Moment hierarchy for the spin-1/2 XY model on a five-coordinated hexagonal net, J = (1, 0.6, −0.3)

Spins 1/2 with Pauli matrices X, Y, Z sit on an infinite five-coordinated hexagonal net. Its 3D cell has six sites (A1 to A6), and A3(0,−1,1) is A3 shifted by (0,−1,1) cells. Each cell's 15 bonds form three symmetry classes:
class 1, J₁ = 1: A1–A3(0,−1,1), A1–A6(1,0,−1), A2–A3, A2–A4(1,0,1), A4–A5(0,1,1), A5–A6 (making chains)
class 2, J₂ = 0.6: A1–A2, A1–A5, A2–A5(0,0,1), A3–A4, A3–A6(0,0,−1), A4–A6 (making chains)
class 3, J₃ = −0.3: A1–A4(0,−1,0), A2–A6(1,0,0), A3–A5 (making dimers)
H = Σ J (XᵢXⱼ + YᵢYⱼ) counts each bond once. Bound the ground-state energy per site, e.

Bounds and proved ranges are rounded outwards (lower ends down, upper ends up). Gaps and percentages come from the printed numbers.

Let t₁, t₂, t₃ be the means of ⟨XX + YY⟩ over each class. Then e = t₁ + 0.6 t₂ − 0.15 t₃. Averaged over spin rotations about z, a bond has ⟨XX⟩ = ⟨YY⟩ = t/2. Squares give a first bound. Products are symmetrized, so that anticommuting strings cancel, and a string outside H is bounded by ±1.
Call A1 site 0 and A3(0,−1,1), A6(1,0,−1), A2, A5, A4(0,−1,0) sites 1 to 5, with T₁ = X₀X₁+X₀X₂+Y₀Y₁+Y₀Y₂, T₂ = X₀X₃+X₀X₄+Y₀Y₃+Y₀Y₄ and T₃ = X₀X₅+Y₀Y₅. For V = 5.5 + T₁ + 0.6 T₂ − 0.3 T₃,
  0 ≤ V² = 30.25 + 11T₁ + 6.6 T₂ − 3.3 T₃ + T₁² + 1.2 T₁T₂ − 0.6 T₁T₃ + 0.36 T₂² − 0.36 T₂T₃ + 0.09 T₃².
On average T₁ = 2t₁, T₂ = 2t₂, T₃ = t₃, T₁² ≤ 12, T₁T₂ ≤ 8, T₁T₃ ≥ −4, T₂² ≤ 12, T₂T₃ ≥ −4 and T₃² ≤ 4, so 22t₁ + 13.2 t₂ − 3.3 t₃ ≥ −60.37.
Multiplying by 1/22 gives e ≥ −2.7441.

Any state bounds e from above. These repeat a unit along the given cell vectors, perhaps with commuting or disjoint gates on top, so that interval arithmetic can evaluate them on the infinite lattice.
optimized unit | repeated by | e ≤
twelve unentangled spins | (1,0,0) (0,1,0) (0,0,2) | −1.45 + 10⁻⁶
twelve spins with 30 commuting gates exp(−iθSᶻSᶻ), one a bond, in local axes | (1,0,0) (0,1,0) (0,0,2) | −1.6113
one 12-site cluster | (1,0,0) (0,1,0) (0,0,2) | −1.5650
two 12-site clusters joined by three 4-site and four 3-site gates | (1,1,−2) (1,0,0) (0,1,2) | −1.6061

The matrix ⟨P†Q⟩ over any list of operators is positive semidefinite in every state. A ground state averaged over symmetries keeps its energy, so entries can be equated under translations and 6 point operations, and many vanish or coincide by spin symmetries and time reversal. Optimizing over the remaining entries, or moments, is a semidefinite program, whose dual certificate is verified in interval arithmetic. The list is centred on A1, with 1 included, and reach is the sum of an operator's sites' distances from the centre, in bonds. For example, with A1, A3(0,−1,1), A2, A4(0,−1,0) as sites 0 to 3, the matrix's real part includes
P \ Q | X₀ | X₁ | X₂ | iZ₀Y₂ | iZ₀Y₃
X₀ | 1 | (1/2)t₁ | (1/2)t₂ | (1/2)t₂ | (1/2)t₃
X₁ | (1/2)t₁ | 1 | ⟨X₁X₂⟩ | 0 | 0
X₂ | (1/2)t₂ | ⟨X₁X₂⟩ | 1 | −⟨Z₀Z₂⟩ | 0
iZ₀Y₂ | (1/2)t₂ | 0 | −⟨Z₀Z₂⟩ | 1 | ⟨Y₂Y₃⟩
iZ₀Y₃ | (1/2)t₃ | 0 | 0 | ⟨Y₂Y₃⟩ | 1

rung | operators added (how many) | moments | e ≥ | relative gap to −1.6113 | uncertified t₁, t₂, t₃ | seconds
1 | X, Y, Z to reach 1 (18); H's own bond strings to reach 1 (10) | 22 | −2.0572 | 28% | −1.40, −1.29, −0.78 | <0.1
2 | X, Y, Z to reach 3 (189); H's own bond strings to reach 3 (50) | 833 | −2.0507 | 27% | −1.41, −1.41, −1.41 | 0.4
3 | other Pauli strings on bonds to reach 1 (35) | 909 | −1.7341 | 7.6% | −1.25, −0.92, −0.44 | 0.6
4 | X, Y, Z to reach 4 (459); other Pauli strings on bonds to reach 3 (175) | 2869 | −1.6991 | 5.4% | −1.22, −0.95, −0.60 | 8

Starting from rung 3's −1.7341, each group of operators is either dropped or extended by one shell, and the extensions' gains were used to choose rung 4:
operators | e ≥ if dropped | next reach (how many) | moments | e ≥ if extended
X, Y, Z | −1.9168 | 4 (459) | 1635 | −1.7090
H's own bond strings | −1.7341 | 5 (170) | 2548 | −1.7341
other Pauli strings on bonds | −2.0507 | 3 (175) | 2143 | −1.7110
Dropping other Pauli strings on bonds costs most, 0.3166 or 258% of that rung's gap. Of the extensions that were run, that of X, Y, Z gains most, 0.0251 or 20% of that rung's gap.

Rung 4 raises the −2.7441 worked out above to −1.6991, with a separate certificate that isn't printed. So −1.6991 ≤ e ≤ −1.6113, which is 0.1613 to 0.2491 below the unentangled state's −1.45. Diagonalizing 12 sites with periods (1,0,0) (0,1,0) (0,0,2) gives an uncertified −1.7027, which the lower bound rules out for the infinite lattice. Minimizing and maximizing a mean under rung 3 and e ≤ −1.6113 bounds it too.
symmetry-averaged mean | rung 4, uncertified | best trial state | proved range
t₁ | −1.218 | −1.144 | −1.355 to −0.964
t₂ | −0.951 | −0.985 | −1.245 to −0.307
t₃ | −0.597 | −0.825 | −1.144 to 1.018
XX on A1–A2(0,0,−1) (2 steps) | 0.351 | not run | −0.403 to 0.623
XX on A1–A3(0,−1,0) (2 steps) | 0.326 | not run | −0.628 to 0.631
XX on A1–A1(0,0,1) (3 steps) | −0.328 | not run | −0.632 to 0.630
XX on A1–A4(1,0,0) (3 steps) | −0.362 | not run | not run
XX on A1–A2(0,0,1) (4 steps) | 0.363 | not run | not run

At other values of J₃, rung 3 and a state with commuting gates, its repeating unit and angles chosen afresh for each row, give these bounds, beside the rung's uncertified means:
J₃ | e ≥ | e ≤ | relative gap | t₁ | t₂ | t₃ | XX on A1–A2(0,0,−1)
−0.9 | −1.9206 | −1.7117 | 12% | −1.16 | −0.57 | 0.92 | −0.26
−0.7 | −1.8338 | −1.6413 | 12% | −1.20 | −0.58 | 0.81 | −0.25
−0.5 | −1.7602 | −1.5788 | 11% | −1.24 | −0.60 | 0.64 | −0.22
−0.1 | −1.8017 | −1.6960 | 6.2% | −1.22 | −1.03 | −0.80 | 0.44
0.1 | −1.8871 | −1.7852 | 5.7% | −1.21 | −1.05 | −0.90 | 0.47
0.5 | −2.0807 | −1.9760 | 5.3% | −1.18 | −1.06 | −1.03 | 0.49